Is the ground state in a magnetic field rotationally symmetric?

A particle in the plane has H = −∇² − BL + B²r²/4 + v, with L its angular momentum, B = 1 and v = r² − r. Let E(m) be its lowest energy with L = m. Without a field the ground state has m = 0. Prove or refute that it still has.

Bounds are rounded outwards (lower ones down, upper ones up). Differences and percentages come from the rounded numbers as printed.

For ψ = rᵐe^(imθ)f(r) with m ≥ 0, f is a radial function in 2m + 2 dimensions with V = v + B²r²/4 − mB, and E(−m) = E(m) + 2mB.

For m = 0, V = 5r²/4 − r. The state ψ = e^(−a²r²/2) has ⟨rⁿ⁺²⟩/⟨rⁿ⟩ = (n + 2)/(2a²) and ⟨r⟩ = √π/(2a), and kinetic energy a². So ⟨H⟩ = a² + 5/(4a²) − √π/(2a), which has a minimum near a = 0.954, and a = 1 gives E(0) ≤ 1 + 5/4 − √π/2 = 9/4 − √π/2 < 1.37.

For m = 1, V = 5r²/4 − r − 1. For real W(r), integrating ‖f′ + Wf‖² by parts gives H = A†A + U, with A = d/dr + W and U = V + div W − W², where div W = W′ + 3W/r (it is enough to treat f that vanish near r = 0). As A†A ≥ 0, E(1) ≥ inf U, and a number lies under U if the difference can be written with no negative term. With W = ar, U = (5/4 − a²)r² − r + 4a − 1, and inf U is largest near a = 0.951. For W = 11r/12,
  div W = 11/3 and W² = 121r²/144
  U = 59r²/144 − r + 8/3
  U − 49/24 = 59r²/144 − r + 5/8 = (2/5)(r − 5/4)² + 7r²/720 ≥ 0
so E(1) ≥ 49/24 > 2.04.

With the same W, each further unit of m adds 2W/r − B = 5/6 to U. So the bound holds for every m ≥ 1, and the claim is true here.

Uncertified, the levels for m = 0 to 2 are 1.352, 2.166 and 3.087. The proved E(1) − E(0) ≥ 2.04 − 1.37 = 0.67 is 82% of the numerical difference.